Klein–Gordon levels of a pion bound to a uniformly charged Ni nucleus, from both sides

In the continuum in three dimensions (ħ = c = 1, unit mass), (E − V)²ψ = (1 − ∇²)ψ with V = −0.204(3 − r²/11.56)/6.8 for r < 3.4 and −0.204/r beyond. This models a fixed nucleus with Z = 28, with rounded parameters and no other forces, and mc² is taken as 139.6 MeV. Bound the lowest positive E for ℓ = 0, ℓ = 1 and ℓ = 2. Errors are relative to the binding energy 1 − E.

Bounds are rounded outwards (lower ones down, upper ones up). Errors come from the printed numbers.

In each sector, and for any φ(r), completing a square gives 1 − ∇² ≥ M = 1 + φ′ + (2ℓ + 2)φ/r − φ². A solution needs (E − V)² ≥ M somewhere, and V ≤ 0, so E ≥ inf L with L = V + √M. From above, a trial energy E < 1 is at or above the level once ⟨(E − V)²⟩ ≥ 1 + ⟨p²⟩ in some state, so any reduced radial function u gives E ≤ ⟨V⟩ + √(1 + ⟨p²⟩ − ⟨V²⟩ + ⟨V⟩²). From a simple start, and with coefficients from convex optimization, each step adds the term that does best and can be rounded and proved in interval arithmetic, with near ties going to the shorter formula. A few of the others, picked by rank, are compared with it, using unrounded and uncertified optima. The tables give L at a few radii, the lower bound's error, and the time to round and prove it. Errors are measured from the middle of a validated node count's interval.

Take ℓ = 0. As V ≥ −0.204/r, N = ½ + √(0.25 − 0.041616) ≈ 0.956491 gives E ≥ N/√(N² + 0.041616) ≥ 0.9780 (23%).
1. With φ = 0.206, M = 0.412/r + 0.957564 and L ≥ 0.9785, tightest at r ≈ 3.4 and ∞.
2. Adding r e^(−r) removes 76% of the error. That gain would be 88% as large with e^(−0.5r) and 5.1% with e^(−0.05r). With φ = 0.175 − 0.26r e^(−r), M = 0.35/r + 0.969375 − 0.78e^(−r) + 0.351r e^(−r) − 0.0676r²e^(−2r) and L ≥ 0.98125, tightest at r ≈ 3.0 and 6.9.
3. Adding r/(0.5 + r) removes 53% of the error. That gain would be 91% as large with 1/(1 + r) and 61% with e^(−0.5r). With φ = 0.004 − 0.206r e^(−r) + 0.1863r/(0.5 + r), φ′ + 2φ/r = 0.008/r + 0.206(r − 3)e^(−r) + 0.3726(3 + 4r)/(1 + 2r)² and L ≥ 0.98171, tightest at r ≈ 3.0, 8.5 and ∞.
A node count gives 0.98212159 < E < 0.98212160.
step | L(1) | L(4) | L(7.6) | L(13) | L(20) | error | time
1 | 1.0829 | 0.9788 | 0.9790 | 0.9789 | 0.9788 | 20% | 20 ms
2 | 0.98610 | 0.98241 | 0.98131 | 0.98246 | 0.98322 | 4.9% | 90 ms
3 | 0.98193 | 0.98307 | 0.98175 | 0.98185 | 0.98191 | 2.3% | 0.2 s
u = r e^(−0.16r) has ⟨p²⟩ = 16/625 = 0.0256, ⟨V⟩ ≈ −0.030126 and ⟨V²⟩ ≈ 0.001253, so the root is about 1.012549 and E ≤ 0.98243 (1.7%). u = r e^(−0.187√(r² + 9)) has ⟨p²⟩ ≈ 0.02825236, ⟨V⟩ ≈ −0.03174026 and ⟨V²⟩ ≈ 0.00133804, so the root is about 1.01386477 and E ≤ 0.9821246 (0.017%). The Schrödinger level, near 0.982380 with its rest mass, is too high by about 1.4%.

Take ℓ = 1. As V ≥ −0.204/r, N = ½ + √(2.25 − 0.041616) ≈ 1.986063 gives E ≥ N/√(N² + 0.041616) ≥ 0.9947661 (0.12%).
1. With φ = 0.1045, M = 0.418/r + 0.98907975 and L ≥ 0.99451, tightest at r ≈ 3.4 and ∞.
2. Adding r/(1 + r²) removes 97% of the error. That gain would be 99% as large with r/(1 + r). With φ = 0.10217 + 0.0142r/(1 + r²), M = 0.40868/r + 0.9895612911 + 0.071/(1 + r²) − 0.002901628r/(1 + r²) − 0.02860164r²/(1 + r²)² and L ≥ 0.9947659, tightest at r ≈ 21.
A node count gives 0.994772476 < E < 0.994772477.
step | L(6) | L(14) | L(23) | L(35) | L(60) | error | time
1 | 0.99495 | 0.99485 | 0.99475 | 0.99468 | 0.99462 | 5.0% | 20 ms
2 | 0.9947715 | 0.9947662 | 0.9947659 | 0.9947661 | 0.9947663 | 0.13% | 0.1 s
u = r² e^(−0.1r) has ⟨p²⟩ = 0.01, ⟨V⟩ ≈ −0.01019472 and ⟨V²⟩ ≈ 0.00013765, so the root is about 1.00497079 and E ≤ 0.9947761 (0.069%). u = r^2.01 e^(−0.103r) has ⟨p²⟩ ≈ 0.010503787, ⟨V⟩ ≈ −0.010447980 and ⟨V²⟩ ≈ 0.000144306, so the root is about 1.005220693 and E ≤ 0.99477272 (0.0047%).

Take ℓ = 2. As V ≥ −0.204/r, N = ½ + √(6.25 − 0.041616) ≈ 2.9916629 gives E ≥ N/√(N² + 0.041616) ≥ 0.9976831724 (0.00011%).
1. With φ = 0.0699, M = 0.4194/r + 0.99511399 and L ≥ 0.99755, tightest at r = ∞.
2. Adding r/(4 + r²) removes 99.6% of the error. That gain would be 99.7% as large with 1/(2 + r). With φ = 0.068 + 0.0103r/(4 + r²), M = 0.408/r + 0.995376 + 0.0721/(4 + r²) − 0.0014008r/(4 + r²) − 0.02070609r²/(4 + r²)² and L ≥ 0.99768268, tightest at r ≈ 43.
3. Adding e^(−0.5r) removes 91% of the error. That gain would be 106% as large with r/(25 + r²) (which couldn't be rounded and proved). With φ = 0.068028 + 0.00856r/(4 + r²) + 0.003e^(−0.5r), φ′ + 6φ/r = 0.408168/r + 0.00856(28 + 5r²)/(4 + r²)² + 0.0015(12/r − 1)e^(−0.5r) and L ≥ 0.997683128, tightest at r ≈ 45.
A node count gives 0.9976831749 < E < 0.9976831750.
step | L(20) | L(32) | L(49) | L(71) | L(100) | error | time
1 | 0.99781 | 0.99773 | 0.99767 | 0.99764 | 0.99761 | 5.7% | 20 ms
2 | 0.99768609 | 0.99768300 | 0.99768272 | 0.99768308 | 0.99768353 | 0.021% | 80 ms
3 | 0.997683461 | 0.997683173 | 0.997683130 | 0.997683165 | 0.997683212 | 0.0020% | 0.2 s
u = r³ e^(−0.068r) has ⟨p²⟩ = 0.004624, ⟨V⟩ ≈ −0.0046239978 and ⟨V²⟩ ≈ 0.0000256573, so the root is about 1.0023072004 and E ≤ 0.997683203 (0.0012%).

Without the node counts, the best bounds above put the steps from one of these levels to the next between 1.764 and 1.824 MeV, and between 0.40629 and 0.40723 MeV.